Entropy of a lattice gas with plaquette interactions

Each site of the infinite square lattice is empty (0) or occupied (1). Every 2×2 block has Boltzmann weight 1 with no particle, one particle or three particles; and is otherwise forbidden. Bound κ = lim Z^(1/N), where Z sums these weights on a rectangle of N sites with free boundaries. The entropy per site is ln κ.

Bounds are rounded outwards (lower ones down, upper ones up), and the gaps between them come from the printed numbers.

Let λₙ and μₙ be the growth factors of Z per row on an open strip and on a cylinder, with rows of n sites. Building Z column by column instead uses a matrix S that is symmetric, because the weights are mirror symmetric. Rayleigh's principle for S, with half of a strip as trial vector, gives κ^(n−m) ≥ λₙ/λₘ for odd m < n, and tr Sⁿ gives κⁿ ≤ μₙ for even n (Calkin–Wilf).

Each growth factor is the top eigenvalue of a transfer matrix T. Rows equivalent under spatial symmetry form one class, as do those joined by a slash, which continue alike. Entry (i, j) sums the weights of all rows of class j that can follow one of class i. Rows that are forbidden, or that nothing can follow, are left out.

Strip of 1, on 0, 1: T = [1 1; 1 1], so λ₁ = 2.
Strip of 2, on 00, 01, 11: T = [1 2 0; 1 0 1; 0 2 0] has the characteristic factor x³ − x² − 4x + 2, so λ₂ ≈ 2.3429. Closing it changes nothing, so μ₂ = λ₂.
Strip of 3, on 000, 001, 010/101, 011, 111: T = [1 2 2 0 0; 1 1 0 1 0; 1 0 0 0 1; 0 1 0 1 0; 0 0 2 0 0] has the characteristic factor x⁵ − 3x⁴ − 4x³ + 12x² − 4, so λ₃ ≈ 3.0772.
Cylinder of 3, on 000, 001: T = [1 3; 1 0], so μ₃ = (1 + √13)/2 ≈ 2.3028.
Strip of 4, on 0000, 0001, 0010, 0011, 0101, 0110, 0111, 1001, 1011, 1111: T = [1 2 2 0 2 0 0 1 0 0; 1 1 1 1 0 0 0 0 1 0; 1 1 0 0 0 0 1 0 0 0; 0 1 0 0 0 1 0 1 0 0; 1 0 0 0 0 0 0 0 0 1; 0 0 0 2 0 0 0 0 0 0; 0 0 1 0 0 0 0 0 1 0; 1 0 0 2 0 0 0 0 0 0; 0 1 0 0 0 0 1 0 0 0; 0 0 0 0 2 0 0 0 0 0] maps (57, 36, 25, 16, 16, 8, 9, 22, 11, 8) to (233, 145, 102, 66, 65, 32, 36, 89, 45, 32), so 32/8 ≤ λ₄ ≤ 66/16. Numerically, λ₄ ≈ 4.0656.
Cylinder of 4, on 0000, 0001, 0011, 0101, 0111, 1111: T = [1 4 0 2 0 0; 1 1 0 0 1 0; 0 0 2 0 0 0; 1 0 0 0 0 1; 0 1 0 0 1 0; 0 0 0 2 0 0] has the characteristic factor x⁵ − 3x⁴ − 6x³ + 14x² + 4x − 8, so μ₄ ≈ 3.5382.
Cylinder of 6, on 000000, 000001, 000011, 000101, 000111, 001001, 001011, 001111, 010101, 010111, 011011, 011111, 111111: T = [1 6 0 6 0 3 0 0 2 0 0 0 0; 1 3 0 1 1 0 0 0 0 1 0 0 0; 0 0 2 0 0 0 2 0 0 0 0 0 0; 1 1 0 0 0 0 0 0 0 0 0 1 0; 0 1 0 0 0 1 0 0 0 0 1 0 0; 1 0 0 0 2 0 0 0 0 0 0 0 0; 0 0 1 0 0 0 0 1 0 0 0 0 0; 0 0 0 0 0 0 2 0 0 0 0 0 0; 1 0 0 0 0 0 0 0 0 0 0 0 1; 0 1 0 0 0 0 0 0 0 0 0 1 0; 0 0 0 0 2 0 0 0 0 0 0 0 0; 0 0 0 1 0 0 0 0 0 1 0 0 0; 0 0 0 0 0 0 0 0 2 0 0 0 0], so μ₆ ≈ 6.1539.

Each eigenvalue lies between a Rayleigh quotient and the largest ratio (Tv)ᵢ/vᵢ of a positive vector (Collatz–Wielandt), and what follows uses those enclosures unrounded, or the exact values. The table skips some odd n, takes the best m, and gives the least gap so far in ln κ over the entropy, Δ ≈ 0.301 per site.
n | m | κ ≥ | κ ≤ | gap/Δ | time
2 | 1 | 1.1714 | 1.5307 | 89% | <0.01 s
3 | 1 | 1.2404 | – | 70% | <0.01 s
4 | 3 | 1.3211 | 1.3715 | 12% | <0.01 s
5 | 3 | 1.3335 | – | 9.3% | <0.01 s
6 | 5 | 1.3436 | 1.3538 | 2.5% | <0.01 s
8 | 7 | 1.3489 | 1.3512 | 0.57% | <0.01 s
10 | 9 | 1.35018 | 1.35073 | 0.14% | <0.01 s
12 | 11 | 1.35050 | 1.35064 | 0.034% | 0.03 s
14 | 13 | 1.350585 | 1.350620 | 0.0086% | 0.1 s
16 | 15 | 1.3506065 | 1.3506158 | 0.0023% | 0.6 s

Parity matters here: λ₉/λ₈ = 1.350657 exceeds κ and μ₃^(1/3) = 1.321 is below κ.

Altogether 0.3005537 ≤ ln κ ≤ 0.3005607. With activities exp(∓0.01) for state 1, μ₁₆ gives κ ≤ 1.3485354 and κ ≤ 1.3527111. By convexity, with κ ≥ 1.3506065, its share ρ of the sites obeys 0.1534 ≤ ρ ≤ 0.1558.